Bounding an observable with 2-RDM conditions: 8 electrons in 7 orbitals of the anion CN[NH-] with its C–N2 bond stretched to 2.55 Å

The anion CH₅N₂⁻ (SMILES CN[NH-], with its heavy atoms numbered from the left), with its C–N2 bond stretched from 1.47 to 2.55 Å. Bond lengths in Å: N2–N3 1.40; C–H4 1.11; C–H6 1.09. We keep 8 electrons in 7 localized RHF/def2-SVP orbitals, and freeze the other 18. Filled in the mean field: 1 = σ(C–H6), 2 = σ(C–H4), 3 = σ(C–N2), 4 = π(N2–N3). Empty: 5 = σ*(C–N2–N3), 6 = σ*(C–H4), 7 = σ*(C–H6).

H = Σ h_pq E_pq + ½ Σ (pq|rs)(E_pq E_rs − δ_qr E_ps), where E_pq = a_p†a_q + b_p†b_q, and a and b annihilate up and down electrons. Our bounds are for this finite model, defined by these rounded integrals, with h_pq = h_qp, (pq|rs) = (qp|rs) = (rs|pq) and all others zero. Repulsion integrals under 15 were replaced by their mean field. All energies are in millihartree.
h11 = −2896, h22 = −2859, h33 = −2514, h44 = −1857, h55 = −1868, h66 = −2122, h77 = −2104, h12 = −146, h13 = −127, h14 = −2, h16 = −60, h17 = −316, h23 = −135, h24 = 1, h25 = 17, h26 = −310, h27 = −58, h34 = −77, h35 = −321, h36 = −26, h37 = −29, h45 = 130, h56 = 21, h57 = 20, h67 = 34
(11|11) = 679, (11|22) = 388, (11|33) = 373, (11|44) = 160, (11|55) = 233, (11|66) = 414, (11|77) = 622, (22|22) = 665, (22|33) = 371, (22|44) = 157, (22|55) = 228, (22|66) = 613, (22|77) = 407, (33|33) = 485, (33|44) = 244, (33|55) = 346, (33|66) = 394, (33|77) = 392, (44|44) = 534, (44|55) = 432, (44|66) = 159, (44|77) = 160, (55|55) = 510, (55|66) = 238, (55|77) = 239, (66|66) = 619, (66|77) = 437, (77|77) = 624
(12|12) = 15, (13|13) = 20, (16|16) = 20, (17|17) = 149, (23|23) = 20, (26|26) = 149, (27|27) = 19, (34|34) = 20, (35|35) = 97, (36|36) = 23, (37|37) = 23, (45|45) = 108, (67|67) = 23
(11|12) = 18, (11|13) = 22, (11|25) = −15, (11|26) = 90, (11|27) = 29, (11|35) = 96, (11|36) = −16, (11|37) = 30, (11|45) = −30, (11|56) = −16, (22|12) = 20, (22|16) = 30, (22|17) = 86, (22|23) = 26, (22|25) = −16, (22|35) = 95, (22|36) = 29, (22|37) = −16, (22|45) = −30, (22|57) = −15, (33|13) = 25, (33|17) = 81, (33|23) = 24, (33|26) = 81, (33|35) = 79, (33|45) = −55, (33|67) = −20, (44|25) = 15, (44|35) = −89, (44|45) = 75, (55|15) = 16, (55|17) = 35, (55|25) = 19, (55|26) = 37, (55|34) = 34, (55|35) = −80, (55|45) = −46, (66|16) = 21, (66|17) = 101, (66|23) = 21, (66|25) = −15, (66|35) = 106, (66|36) = 20, (66|45) = −32, (77|13) = 18, (77|26) = 101, (77|27) = 21, (77|35) = 105, (77|37) = 22, (77|45) = −32
(12|16) = 15, (13|37) = 17, (16|67) = 18, (17|26) = 39, (17|35) = 34, (23|36) = 17, (26|35) = 34, (27|67) = 18, (34|35) = −25, (34|45) = −38

We want two-sided bounds on A = n3, the number of electrons in σ(C–N2), in the lowest singlet. Which conditions matter for it? The variational 2-RDM (two-electron reduced density matrix) lower bound, or bootstrap, is a semidefinite program. Its unknowns are the one- and two-body moments (expectation values), and it minimizes ⟨H⟩ under conditions that the true state meets. The moments that it finds, the minimizer, need not be those of any state. They can be taken real, and averaged over spin rotations. We start with the sum rules ⟨N⟩ = 8, ⟨E_pq N⟩ = 8⟨E_pq⟩ and ⟨S²⟩ = 0, and with ⟨O†O⟩ ≥ 0 for every O that removes two electrons (the P condition), adds two (Q) or moves one (G). To bound A, we minimize ⟨A⟩ or ⟨−A⟩ instead, with the ceiling ⟨H⟩ ≤ −11328.38, which is just above the energy of multireference CISD (up to two electrons moved from 2222000, 2220200 or 2202200). We build several such CI states with the help of the exact eigenvector, and pick one with a small error. At each step we try further conditions, going on to larger ones, up to a limit, if none gains much. We shortlist them by their results, and from that list keep the cheapest that narrows the range at least nine tenths as much as the best. Tables also give the gain in the energy bound.

For orbital 1, say, α1 = a1†a1, β1 = b1†b1, α1′ = 1 − α1, n1 = E11, m1 = 2 − n1, and d1 projects on double occupation. A configuration lists the number of electrons in each orbital. We compare with a trial state, here the lowest singlet eigenvector, at −11329.033. Its main configurations, with their weights rounded down, are 2222000 94.1%, 2220200 1.7%, 2202200 1.4%, 2022020 0.75%, 0222002 0.70%, 2212100 0.39%. Numbers are computed in floating point unless they are called proved. Proved bounds are rounded outwards. Unproved energies and gains can be off by 1 in their last digit, as we round them so that they add up. Working uses the printed numbers, an expectation value given without working uses the unrounded moments, and a 0 may be a small number rounded.

The trial state has ⟨A⟩ = 1.9607. Adding λA to H, made Hermitian, would change its energy by λ⟨A⟩ − ½χλ² to second order, with χ = 0.278 per hartree. So actual states with a small extra energy g can shift ⟨A⟩ by about √(2χg). P, Q and G bound the energy by −11333.732, which is g = 5.352 below the ceiling, and that suggests a range of ±0.0546. Diagonalizing H + λA for all λ shows that actual singlet states within that g shift it by −0.0766 and +0.0341 at most.

Step 1. The range is 1.8746 to 1.9912, a width of 0.1166. We always look at the end that is further from the trial state's value. Here that is the lower end, the minimizer of ⟨A⟩. We show a few of the moments, rounded, in units of 10⁻⁴. We mostly pick ones that differ a lot from the trial state's, or that A or a test below depends on.
moment | meaning | trial state | minimizer
m3 | holes in σ(C–N2) | 393 | 1254
m4 | holes in π(N2–N3) | 368 | 351
n3 | electrons in σ(C–N2) | 19607 | 18746
n5 | electrons in σ*(C–N2–N3) | 761 | 1611
m3n5 | holes in σ(C–N2) times electrons in σ*(C–N2–N3) | 696 | 2135
E53 | an electron from σ(C–N2) to σ*(C–N2–N3) | −757 | −1591
E32n5 | an electron from σ(C–H4) to σ(C–N2), times electrons in σ*(C–N2–N3) | 67 | 300
Against the trial state, the minimizer changes the terms of H that move no electrons by +42.41. Among the others, it saves most on moving an electron from σ(C–N2) to σ*(C–N2–N3) (−15.76), then a pair from σ(C–N2) to σ*(C–N2–N3) (−13.59).
With K = n5 + n6 + n7 electrons excited, ⟨K(K − 1)⟩/⟨K⟩ would be 1 for double excitations alone. It is 1.01 in the trial state and 1.45 in the minimizer, whose excitations come in larger bunches.

In the first two steps we search separately for broken equations ⟨[H, E_pq]⟩ = 0, and may reserve a numbered test for one of them, even if other kinds of test promise more. To find the other numbered tests, we scan thousands of simple inequalities at the minimizer, and pick a few that it breaks, favouring short ones with a large estimated gain.

(1) An eigenstate's energy doesn't change to first order when σ(C–N2) is rotated into σ*(C–N2–N3), so ⟨[H, E53]⟩ = 0. We write out the commutator's largest terms, with the moments as plain numbers, and add the others last.
⟨[H, E53]⟩ = ⟨463 E53 − 159 E53² + 79.5 m3n5 − 80 n5 − 79 m3 + 160 d5 + 38 E54² + …⟩ = 463(−0.1591) − 159(−0.3801) + 79.5(0.2135) − 80(0.1611) − 79(0.1254) + 160(0.0575) + 38(−0.2408) + 1.76 ≈ −17.24, which is impossible.

(2) X = α5 + β5 − α3′ − α4′ takes integer values, so X(X − 1) ≥ 0.
⟨½X(X − 1)⟩ = ⟨α3′ + α4′ + α3′α4′ − α3′α5 − α3′β5 − α4′α5 − α4′β5 + α5β5⟩ = 627 + 175 + 17 − 620 − 448 − 175 − 170 + 575 = −19, which is impossible. The trial state gives 6.9.

Erdahl's T1 condition is ⟨O†O + OO†⟩ ≥ 0 for any sum O of products of three annihilators. The three-body terms cancel.
(3) This tests the amplitude for moving a pair from π(N2–N3) to σ*(C–N2–N3) with the T1 operators u = a3a5b5, v = a2a5b5 and w = a3a4b4, writing (u,v) for ⟨u†v + vu†⟩.
(u,u) = ⟨α3α5β5 + α3′α5′β5′⟩ = ⟨α3′ − α3′α5 − α3′β5 + α5β5⟩ = 627 − 620 − 448 + 575 = 134
(v,v) = ⟨α2α5β5 + α2′α5′β5′⟩ = ⟨α2′ − α2′α5 − α2′β5 + α5β5⟩ = 130 − 74 − 50 + 575 = 581
(w,w) = ⟨α3α4β4 + α3′α4′β4′⟩ = ⟨1 − α3′ − α4′ − β4′ + α3′α4′ + α3′β4′ + α4′β4′⟩ = 10000 − 627 − 175 − 175 + 17 + 27 + 164 = 9231
(u,v) = ⟨−a3†a2 + a3†a2α5 + a3†a2β5⟩ = −82 + 94 + 56 = 68
(u,w) = ⟨a5†b5†b4a4⟩ = −1204
(v,w) = 0
For O = 8u − v + w, (O,O) = 64(134) + 581 + 9231 − 16(68) + 16(−1204) − 2(0) = −1964, which is impossible. The trial state gives 917.

Three sets in braces give the orbitals for each of O's three factors. We can ask that a few orbitals have a positive reduced density matrix, with only the electron numbers and spins that the other orbitals can complete. Its higher moments are new unknowns, shared with any other condition on those orbitals. A triangle inequality says that the probabilities of an occupation pattern on three spin orbitals and of its opposite have a nonnegative sum. The Brillouin conditions are ⟨[H, E_pq]⟩ = 0, which holds in any eigenstate.
A condition's cost is its number of Lagrange multipliers: one for an equation or inequality, and r(r + 1)/2 for each spin block with r rows, which makes 3724 for P, Q and G.
To search for good orbitals for a type of condition, we estimate the gains of many choices for the end that we look at, solve with up to three of the most promising, and list the best for that end. Other candidates may just take the orbitals of a numbered test. In all we solve with 13 conditions, and list 9.
condition | cost | energy gain | least ⟨A⟩ | greatest ⟨A⟩ | width
(1) alone | 1 | 0.000 | 1.8766 | 1.9911 | 0.1145
(3) with any coefficients | 6 | 0.351 | 1.8774 | 1.9909 | 0.1135
Brillouin conditions | 21 | 0.000 | 1.8776 | 1.9910 | 0.1134
T1 on {2,3}{4,5}{4,5} | 39 | 0.398 | 1.8784 | 1.9909 | 0.1125
density matrix of {3,4,5} | 105 | 0.853 | 1.8858 | 1.9904 | 0.1046
(2) for every choice of orbitals | 105 | 0.230 | 1.8768 | 1.9909 | 0.1141
T1 on {4,5}{2,3,4}{2,3,5} | 181 | 0.902 | 1.8875 | 1.9907 | 0.1032
density matrices of {2,3,5}, {2,5,6} and {3,4,5} | 315 | 1.531 | 1.8930 | 1.9895 | 0.0965
all triangle inequalities | 728 | 0.251 | 1.8774 | 1.9908 | 0.1134
The Brillouin conditions close 0% of the energy gap, and 3% of the range. We keep the density matrices of {2,3,5}, {2,5,6} and {3,4,5}.

Step 2. We look at the lower end, the minimizer of ⟨A⟩.
moment | meaning | trial state | minimizer
m3 | holes in σ(C–N2) | 393 | 1070
n3 | electrons in σ(C–N2) | 19607 | 18930
n5 | electrons in σ*(C–N2–N3) | 761 | 1380
n5n7 | electrons in σ*(C–N2–N3) times electrons in σ*(C–H6) | 33 | 245
E53² | a pair from σ(C–N2) to σ*(C–N2–N3) | −2399 | −3686
⟨K(K − 1)⟩/⟨K⟩ is 1.34, against 1.01 in the trial state.

T2 is like T1, but for products of a creator followed by two annihilators.
(4) This tests the amplitude for moving an electron from σ(C–H6) to σ*(C–N2–N3) with the T2 operators u = b5†a1a7, v = b3†a3a7 and w = b7†a1a5.
(u,u) = ⟨α1β5′α7 + α1′β5α7′⟩ = ⟨α7 + α1′β5 − α1′α7 − β5α7⟩ = 115 + 60 − 109 − 64 = 2
(v,v) = ⟨α3β3′α7 + α3′β3α7′⟩ = ⟨α3′ − α3′β3′ − α3′α7 + β3′α7⟩ = 535 − 393 − 63 + 68 = 147
(w,w) = ⟨α1α5β7′ + α1′α5′β7⟩ = ⟨α5 − α1′α5 + α1′β7 − α5β7⟩ = 690 − 67 + 95 − 64 = 654
(u,v) = ⟨−a3†b5†b3a1⟩ = −36
(u,w) = ⟨−a7†b7†b5a5⟩ = −56
(v,w) = 0
For O = 15u + 3v + w, (O,O) = 225(2) + 9(147) + 654 + 90(−36) + 30(−56) + 6(0) = −2493, which is impossible. The trial state gives 802.

T2′ extends T2 by letting each of its two squares add its own single annihilators, on any of the same orbitals, to O. Braces limit O to some orbitals.
We solve with 15 conditions, and list 7.
condition | cost | energy gain | least ⟨A⟩ | greatest ⟨A⟩ | width
(4) alone | 1 | 0.010 | 1.8939 | 1.9895 | 0.0956
Brillouin conditions | 21 | 0.045 | 1.8959 | 1.9892 | 0.0933
T2′ on {1,7} | 81 | 0.006 | 1.8930 | 1.9895 | 0.0965
density matrix of {1,5,7} | 105 | 0.219 | 1.8973 | 1.9894 | 0.0921
T2 on {3,5,7}†{1,3}{5,7} | 378 | 0.163 | 1.8949 | 1.9893 | 0.0944
T2 on {1,3,5}†{1,7}{1,3,5,7} | 786 | 0.326 | 1.8968 | 1.9890 | 0.0922
T1 on {1,2,3,6,7} | 875 | 1.108 | 1.9073 | 1.9869 | 0.0796
We keep T1 on {1,2,3,6,7}.

Step 3. We look at the lower end, the minimizer of ⟨A⟩.
moment | meaning | trial state | minimizer
m3 | holes in σ(C–N2) | 393 | 927
n3 | electrons in σ(C–N2) | 19607 | 19073
n5 | electrons in σ*(C–N2–N3) | 761 | 1246
m3n7 | holes in σ(C–N2) times electrons in σ*(C–H6) | 34 | 209
E53² | a pair from σ(C–N2) to σ*(C–N2–N3) | −2399 | −3487
⟨K(K − 1)⟩/⟨K⟩ is 1.30, against 1.01 in the trial state.

(5) This tests the amplitude for moving a pair from σ(C–N2) to σ*(C–N2–N3) with the T1 operators u = a1b1a7, v = a3b3a7 and w = a5b5a7.
(u,u) = ⟨α1β1α7 + α1′β1′α7′⟩ = ⟨α7 + α1′β1′ − α1′α7 − β1′α7⟩ = 109 + 85 − 103 − 87 = 4
(v,v) = ⟨α3β3α7 + α3′β3′α7′⟩ = ⟨α7 + α3′β3′ − α3′α7 − β3′α7⟩ = 109 + 345 − 52 − 53 = 349
(w,w) = ⟨α5β5α7 + α5′β5′α7′⟩ = ⟨1 − α5 − β5 − α7 + α5β5 + α5α7 + β5α7⟩ = 10000 − 623 − 623 − 109 + 500 + 55 + 57 = 9257
(u,v) = ⟨a3†b3†b1a1⟩ = 14
(u,w) = ⟨a5†b5†b1a1⟩ = 57
(v,w) = ⟨a5†b5†b3a3⟩ = −1744
For O = 7u − 5v − w, (O,O) = 49(4) + 25(349) + 9257 − 70(14) − 14(57) + 10(−1744) = −1040, which is impossible. The trial state gives 2573.

Doublet or quartet limits O to that spin.
We solve with 17 conditions, and list 9.
condition | cost | energy gain | least ⟨A⟩ | greatest ⟨A⟩ | width
Brillouin conditions | 21 | 0.019 | 1.9092 | 1.9865 | 0.0773
T1 on {7}{1,3,5}{1,3,5} | 51 | 0.151 | 1.9089 | 1.9867 | 0.0778
T2′ on {3,5}†{1,7}{3,5} | 336 | 0.123 | 1.9086 | 1.9867 | 0.0781
T1 on {1,2,3,5,7} | 875 | 0.236 | 1.9099 | 1.9863 | 0.0764
density matrix of {1,3,5,7} | 902 | 0.584 | 1.9142 | 1.9850 | 0.0708
T2 on {1,3,5}†{1,2,7}{1,3,5} | 1626 | 0.219 | 1.9101 | 1.9865 | 0.0764
density matrices of {1,2,3,7} and {1,3,5,7} | 1804 | 0.839 | 1.9182 | 1.9843 | 0.0661
T1 on {1,2,3,5,6,7} | 2695 | 0.744 | 1.9168 | 1.9845 | 0.0677
quartet T2 on {1,3,4,5,6,7}†{1,3,5,6,7}{2,3,5,6,7} | 4095 | 0.814 | 1.9185 | 1.9844 | 0.0659
We keep the density matrices of {1,2,3,7} and {1,3,5,7}.

Step 4. We look at the lower end, the minimizer of ⟨A⟩.
moment | meaning | trial state | minimizer
m3 | holes in σ(C–N2) | 393 | 818
n3 | electrons in σ(C–N2) | 19607 | 19182
n5 | electrons in σ*(C–N2–N3) | 761 | 1149
E53 | an electron from σ(C–N2) to σ*(C–N2–N3) | −757 | −1363
E53² | a pair from σ(C–N2) to σ*(C–N2–N3) | −2399 | −3314

Three-positivity is ⟨O†O⟩ ≥ 0 for every O with terms of degree one and three, with the three-body moments as new unknowns. The stability condition is ⟨[O†, [H, O]]⟩ ≥ 0 for every combination O of the E_pq, which keeps N and S and so can't lower the energy.
We solve with 26 conditions, and list 10. From a long list like this one we also drop some at random, but never the best of all for that end.
condition | cost | energy gain | least ⟨A⟩ | greatest ⟨A⟩ | width
Brillouin conditions | 21 | 0.014 | 1.9196 | 1.9839 | 0.0643
all triangle inequalities | 728 | 0.000 | 1.9182 | 1.9843 | 0.0661
three-positivity on {2,3,6} | 1094 | 0.011 | 1.9183 | 1.9843 | 0.0660
stability condition | 1225 | 0.000 | 1.9182 | 1.9843 | 0.0661
T2′ on {2,3,4,5,6}†{5,6}{2,3,5} | 2470 | 0.045 | 1.9189 | 1.9841 | 0.0652
T1 on {1,2,3,5,6,7} | 2695 | 0.238 | 1.9218 | 1.9833 | 0.0615
T2′ on {2,3,5,6} | 2928 | 0.080 | 1.9193 | 1.9840 | 0.0647
three-positivity on {2,3,5,6} | 5732 | 0.223 | 1.9211 | 1.9832 | 0.0621
all of T1 | 6958 | 0.380 | 1.9243 | 1.9828 | 0.0585
T2′ on {2,3,4,5,6,7}†{2,3,4,5,6}{2,3,4,5,6} | 15033 | 0.208 | 1.9211 | 1.9834 | 0.0623
We keep all of T1.

In one more step we solve with 6 conditions, but the one that we would keep narrows the range by only 4%. We stop without it.

For comparison, we add whole conditions to P, Q and G in place of ours.
condition | cost | energy gap | width | width with the Brillouin conditions too
all of T1 | 6958 | 1.122 | 0.0636 | 0.0615
all of T2′ | 74781 | 0.102 | 0.0413 | 0.0400

For the conditions that we kept, the Lagrange multipliers write A and −A as constants plus terms with nonnegative expectation values (sum-of-squares certificates, too long to print). Rounding them and the trial state, checking in exact arithmetic and rounding the result outwards proves 1.9242 ≤ ⟨A⟩ ≤ 1.9828.